Casimir bounds for spins 1/2 on a polyhedron of 6 triangles, 6 quadrilaterals and 1 hexagon

All 13 sites have spin s = 1/2. H = Σ J Sᵢ·Sⱼ over 24 bonds:
J = 1 on the path 1–2–…–13, 1–6, 1–7, 2–4, 2–6, 3–9, 4–9, 4–11, 5–12, 6–13, 7–10, 8–10, 10–13
Bound E₀, the lowest of its 8192 energies, by splitting H into solvable pieces.

Bounds are rounded outwards (lower ones down, upper ones up). Gaps, the slack and its shares come from the printed numbers.

If H is a sum of pieces, E₀ is at least the sum of their lowest eigenvalues. S(A) sums the spins on the sites A, so S(A)² = Σ s(s+1) + 2Σ Sᵢ·Sⱼ. Two such spins of sizes a and b, coupled to c (written a ⊗ b → c), have S(A)·S(B) = [c(c+1) − a(a+1) − b(b+1)]/2. Images are under the 6 symmetries generated by (1 3)(4 6)(7 9)(11 13) and (1 8)(2 9)(5 11)(6 10).

Minimizing each bond, E₀ ≥ −24×(1/2)×(1/2 + 1) = −18. That would need S₄·S(2,3,5,9,11) = −5×0.75 = −3.75, below its minimum −1.75.

A star is a site with some of its neighbours. A linear program shares the couplings among stars:
  0.5 S₄·S(2,3,5,9,11) ≥ −0.5×(1/2)×(5/2 + 1) = −0.875; likewise S₆·S(1,2,5,7,13) and S₁₀·S(7,8,9,11,13)
  0.5 S₂·S(1,3,4,6) ≥ −0.5×(1/2)×(2 + 1) = −0.75; likewise S₇·S(1,6,8,10) and S₉·S(3,4,8,10)
  0.5 S₁·S(2,6,7) ≥ −0.5×(1/2)×(3/2 + 1) = −0.625; likewise S₃·S(2,4,9) and S₈·S(7,9,10)
  0.5 S₅·S(4,6,12) ≥ −0.5×(1/2)×(3/2 + 1) = −0.625; likewise S₁₁·S(4,10,12) and S₁₃·S(6,10,12)
  0.5 S₁₂·S(5,11,13) ≥ −0.5×(1/2)×(3/2 + 1) = −0.625
Pairs in several pieces get their full J: 2×0.5 = 1 on 1–2, 1–6, 2–4, 4–5, 5–12 (and pairs equivalent by symmetry). So E₀ ≥ −3×0.875 − 3×0.75 − 3×0.625 − 3×0.625 − 0.625 = −9.25. No weights do better: ⟨Sᵢ·Sⱼ⟩ = −11/24 on 1–2, 1–7, 2–3, 3–9, 7–8, 8–9; −1/3 on 1–6, 3–4, 8–10; −7/24 on 2–4, 2–6, 4–9, 6–7, 7–10, 9–10; −5/12 on 4–5, 4–11, 5–6, 5–12, 6–13, 10–11, 10–13, 11–12, 12–13 obeys all such inequalities at this energy. But it makes S(1,2,6)² = 2.25 + 2×(−11/24 − 1/3 − 7/24) = 1/12, below its minimum 0.75.

Adding triangles:
  0.5 S₂·S(1,3,4,6) ≥ −0.5×(1/2)×(2 + 1) = −0.75; likewise S₇·S(1,6,8,10) and S₉·S(3,4,8,10)
  S₅·S(4,6,12) ≥ −(1/2)×(3/2 + 1) = −1.25; likewise S₁₁·S(4,10,12) and S₁₃·S(6,10,12)
  0.25 S(1,2,6)² ≥ 0.25×(1/2)×(3/2) = 0.1875; likewise S(1,6,7)², S(2,3,4)², S(3,4,9)², S(7,8,10)² and S(8,9,10)²
Pairs in several pieces get their full J: 2×0.5 = 1 on 1–2, 1–6, 2–4 (and pairs equivalent by symmetry). Subtract the squares' s(s+1) terms, 4.5×0.75 = 3.375. So E₀ ≥ −3×0.75 − 3×1.25 + 6×0.1875 − 3.375 = −8.25. Bicliques such as S(1,6)·S(2,7) gain nothing.

S(A)², S(B)² and S(A)·S(B) commute, so mixed pieces are solvable too, bonded or not:
  (1/28) S(1,6)·S(2,5,7) + (5/112) S(1,6)² is least at 1 ⊗ 3/2 → 1/2: (1/28)×(−5/2) + (5/112)×2 = 0 [6 images]
  −(3/28) S(1,6)·S(3,4,5) + (3/112) S(1,6)² + (1/28) S(3,4,5)² is least at 1 ⊗ 3/2 → 5/2: −(3/28)×(3/2) + (3/112)×2 + (1/28)×(15/4) = 3/112 [6 images]
  (6/7) S₂·S(1,3,4,6) + (3/28) S(1,3,4,6)² is least at 1/2 ⊗ 2 → 3/2: (6/7)×(−3/2) + (3/28)×6 = −9/14 [3 images]
  S₅·S(4,6,12) ≥ −(1/2)×(3/2 + 1) = −5/4; likewise S₁₁·S(4,10,12) and S₁₃·S(6,10,12)
  (1/28) S(1,2,6)² ≥ (1/28)×(1/2)×(3/2) = 3/112; likewise S(1,6,7)², S(2,3,4)², S(3,4,9)², S(7,8,10)² and S(8,9,10)²
Pairs in several pieces get their full J: 6/7 + 1/14 + 2×1/28 = 1 on 1–2, 2–4; 3/14 − 2×3/28 = 0 on 1–3, 1–4, 4–6; 1/14 + 1/28 − 3/28 = 0 on 1–5; 2×3/14 + 2×5/56 + 4×1/14 + 2×3/56 = 1 on 1–6; 1 + 1/14 + 1/28 − 3/28 = 1 on 4–5 (and pairs equivalent by symmetry). Subtract the squares' s(s+1) terms, (24/7)×(3/4) = 18/7. So E₀ ≥ 6×3/112 − 3×9/14 − 3×5/4 + 6×3/112 − 18/7 = −111/14.

Any state's mean energy bounds E₀ from above. A collinear state with 2, 5, 7, 9, 11, 13 down frustrates 1–6, 3–4, 8–10 and gives −21×0.25 + 3×0.25 = −4.5. In a coupled state Sᵢ acts as gᵢS(A) (projection theorem), with g = 1 at first. Joining A to B adds the energy K times the product S(A)·S(B), where K = Σ J gᵢgⱼ over the bonds between them:
  Align S(2,7) to 1: g = 1/2.
  Align S(3,8) to 1: g = 1/2.
  Align S(4,6,12) to 3/2: g = 1/3.
  Align S(11,13) to 1: g = 1/2.
  S(4,6,12) with S₅, 3/2 ⊗ 1/2 → 1: product (2 − 3.75 − 0.75)/2 = −1.25, K = 3×1×(1/3) = 1, energy −1.25; g scales by (3.75 − 1.25)/2 = 5/4 and −1/4.
  S(4,5,6,12) with S₁₀, 1 ⊗ 1/2 → 3/2: product (3.75 − 2 − 0.75)/2 = 0.5, K = 0, energy 0; g scales by (2 + 0.5)/3.75 = 2/3 and 1/3.
  S(4,5,6,10,12) with S(11,13), 3/2 ⊗ 1 → 1/2: product (0.75 − 3.75 − 2)/2 = −2.5, K = 4×1×(5/18)×(1/2) + 2×1×(1/3)×(1/2) = 8/9, energy −20/9; g scales by (3.75 − 2.5)/0.75 = 5/3 and −2/3.
  S(3,8) with S(4,5,6,10,11,12,13), 1 ⊗ 1/2 → 3/2: product (3.75 − 2 − 0.75)/2 = 0.5, K = 1×(25/54)×(1/2) + 1×(1/2)×(5/9) = 55/108, energy 55/216; g scales by (2 + 0.5)/3.75 = 2/3 and 1/3.
  S(3,4,5,6,8,10,11,12,13) with S₉, 3/2 ⊗ 1/2 → 1: product (2 − 3.75 − 0.75)/2 = −1.25, K = 2×1×(1/3) + 1×(25/162) + 1×(5/27) = 163/162, energy −815/648; g scales by (3.75 − 1.25)/2 = 5/4 and −1/4.
  S₁ with S(3,4,5,6,8…13), 1/2 ⊗ 1 → 3/2: product (3.75 − 0.75 − 2)/2 = 0.5, K = 1×(125/648) = 125/648, energy 125/1296; g scales by (0.75 + 0.5)/3.75 = 1/3 and 2/3.
  S(1,3,4,5,6,8…13) with S(2,7), 3/2 ⊗ 1 → 1/2: product (0.75 − 3.75 − 2)/2 = −2.5, K = 2×1×(1/3)×(1/2) + 2×1×(5/18)×(1/2) + 3×1×(125/972)×(1/2) + 1×(25/162)×(1/2) = 571/648, energy −2855/1296.
So E₀ ≤ −1.25 − 20/9 + 55/216 − 815/648 + 125/1296 − 2855/1296 = −4265/648, with S = 1/2.

method | certified E₀ | relative gap to −7.1050
24 bonds | ≥ −18.0000 | 153%
+ 139 stars | ≥ −9.2500 | 30%
+ 6 triangles | ≥ −8.2500 | 16%
+ 9 bicliques | ≥ −8.2500 | 16%
24 pieces as above | ≥ −7.9286 | 12%
best mixed pieces found on pairs, ≤ 6 connected sites, stars or bicliques (0.2 s) | ≥ −7.9080 | 11%
SDP, ⟨O†O⟩ ≥ 0 for O linear in the spins (20 moments, <0.1 s) | ≥ −13.5001 | 90%
SDP, O quadratic (414 moments, 0.4 s) | ≥ −7.2320 | 1.8%
collinear | ≤ −4.5000 | 37%
coupled | ≤ −6.5817 | 7.4%
diagonalization (blocks ≤ 572, 0.2 s) | −7.1051 to −7.1050 | 0

Uncertified ⟨Sᵢ·Sⱼ⟩, averaged over images, in the ground state (coupled state in brackets): −0.388 (−0.394) on 1–2, 0.140 (0.117) on 1–6, −0.273 (−0.183) on 2–4, −0.394 (−0.394) on 4–5, −0.399 (−0.370) on 5–12. The last split's slack, −7.105 + 7.9286 = 0.8236, divides among its pieces by how far their means in that state (from unrounded correlations) exceed their minima:
piece | mean | minimum | share with images
−(3/28) S(1,6)·S(3,4,5) + (3/112) S(1,6)² + (1/28) S(3,4,5)² | 0.082 | 3/112 | 40%
S₅·S(4,6,12) | −1.187 | −1.25 | 23%
(6/7) S₂·S(1,3,4,6) + (3/28) S(1,3,4,6)² | −0.604 | −9/14 | 14%
(1/28) S(1,2,6)² | 0.043 | 3/112 | 12%
(1/28) S(1,6)·S(2,5,7) + (5/112) S(1,6)² | 0.0145 | 0 | 11%

Diagonalization finds S = 1/2 for the ground state. It puts other total spins, led by 3/2, above −6.4157, so at least 0.6893 higher.